Two charged anyons with statistics parameter 3/4 in a trap, between two solvable couplings

Two anyons in a plane gain the phase exp(iπα), α = 3/4, on exchange, and their wavefunction vanishes at contact. They have H = ½(p₁² + p₂² + r₁² + r₂²) + V in oscillator units, with V = 13/r at distance r. E is the lowest level with relative angular momentum α and an unexcited centre of mass.

Bounds are rounded outwards (lower ones down, upper ones up), and λ's fraction of the way between the solvable couplings is rounded down. Relative errors come from the printed numbers.

Write the state as f(r) times the free r^(3/4) exp(−r²/4). On f, H = 11/4 + K + V, and means ⟨…⟩ have the weight r^(5/2) exp(−r²/2). Here Krᵏ = k rᵏ − k(k + 3/2) rᵏ⁻². With V = λ/r and ε = E − 11/4, f = Σcₖrᵏ needs k(k + 3/2)cₖ = λcₖ₋₁ + (k − 2 − ε)cₖ₋₂, with c₀ = 1.

To end at degree 5 the series needs ε = 5, and then c₁ = (2/5)λ, c₂ = −5/7 + (2/35)λ², c₃ = −(6/35)λ + (4/945)λ³, c₄ = 15/154 − (6/385)λ² + (2/10395)λ⁴, c₅ = (339/25025)λ − (20/27027)λ³ + (4/675675)λ⁵ and c₆ = −1/462 + (81/125125)λ² − (2/96525)λ⁴ + (4/30405375)λ⁶. The largest zero of c₆, λ ≈ 10.7917, gives the nodeless ground state f ≈ 1 + 4.317r + 5.941r² + 3.470r³ + 0.8920r⁴ + 0.08265r⁵.

To end at degree 6 the series needs ε = 6, and then c₁ = (2/5)λ, c₂ = −6/7 + (2/35)λ², c₃ = −(40/189)λ + (4/945)λ³, c₄ = 12/77 − (208/10395)λ² + (2/10395)λ⁴, c₅ = (1096/45045)λ − (136/135135)λ³ + (4/675675)λ⁵, c₆ = −8/1155 + (8696/6081075)λ² − (188/6081075)λ⁴ + (4/30405375)λ⁶ and c₇ = −(256/487305)λ + (29632/723647925)λ³ − (64/103378275)λ⁵ + (8/3618239625)λ⁷. The largest zero of c₇, λ ≈ 13.7254, gives likewise f ≈ 1 + 5.490r + 9.908r² + 8.040r³ + 3.214r⁴ + 0.6154r⁵ + 0.04484r⁶.

ε(λ) is concave, being a minimum of linear functions, and λ = 13 lies at least 0.75273 of the way from 10.7917 to 13.7254, so ε ≥ 5 + 0.75273 ≥ 5.7527. The two exact states, used as trial states, give the tangents 5 + 2.2083 × 0.35457 ≤ 5.7830 and 6 − 0.7254 × 0.32847 ≤ 5.7618, whose slopes are their means of 1/r. The chord can be rescaled. Give the first problem 0.25 of the relative kinetic energy and 0.238 of the trap, and the second the rest. They use 10.7917(0.25³ × 0.238)^¼ + 13.7254(0.75³ × 0.762)^¼ ≈ 12.9999 of λ, so ε ≥ (27/4)√(0.25 × 0.238) + (31/4)√(0.75 × 0.762) − 7/4 ≥ 5.7553.

At λ = 13 itself, take ε = 5.75, the best from a scan, and stop at degree 6, working with exact coefficients and rounding only for display:
f ≈ 1 + 5.2r + 8.8357r² + 6.6788r³ + 2.4405r⁴ + 0.41107r⁵ + 0.023844r⁶
(K + V − 5.75)f ≈ 0.001677r⁵ + 0.005961r⁶.
Both are positive, so Barta gives ε ≥ 5.75.
With 5.909 and degree 5:
f ≈ 1 + 5.2r + 8.813r² + 6.5957r³ + 2.3316r⁴ + 0.34226r⁵
(K + V − 5.909)f ≈ −0.001614r⁴ − 0.3111r⁵.
Their signs differ everywhere, so the mean energy is lower and ε ≤ 5.909.

⟨Krᵏ⟩ = 0 and ⟨r⟩ = μ = √2 Γ(9/4)/Γ(7/4) ≈ 1.743416 give ⟨r²⟩ = 7/2, ⟨r³⟩ = (9/2)μ, ⟨r⁴⟩ = 77/4, ⟨r⁵⟩ = (117/4)μ, ⟨r⁶⟩ = 1155/8, ⟨r⁷⟩ = (1989/8)μ and ⟨r⁸⟩ = 21945/16, and so on. So Barta's unrounded f has ⟨f²⟩ ≈ 74564, mean 5.75 + 0.00967984 and variance 2.362×10⁻⁵. The series ends at degree 7 with one change of sign at λ ≈ 11.43, where the second level is therefore at least 7, and it rises with λ, so Temple subtracts 2.362×10⁻⁵/(7 − 5.75967984).

Against the estimate ε ≈ 5.75966652 from 14 powers:
method | ε | relative error
chord | ≥ 5.7527 | 0.12%
rescaled chord | ≥ 5.7553 | 0.076%
series of degree 6 | ≥ 5.75 | 0.17%
Temple | ≥ 5.7596607 | 0.00010%
better tangent | ≤ 5.7618 | 0.037%
series of degree 5 | ≤ 5.909 | 2.6%
mean of Barta's f | ≤ 5.759680 | 0.00023%
Hence 8.5096607 ≤ E ≤ 8.509680.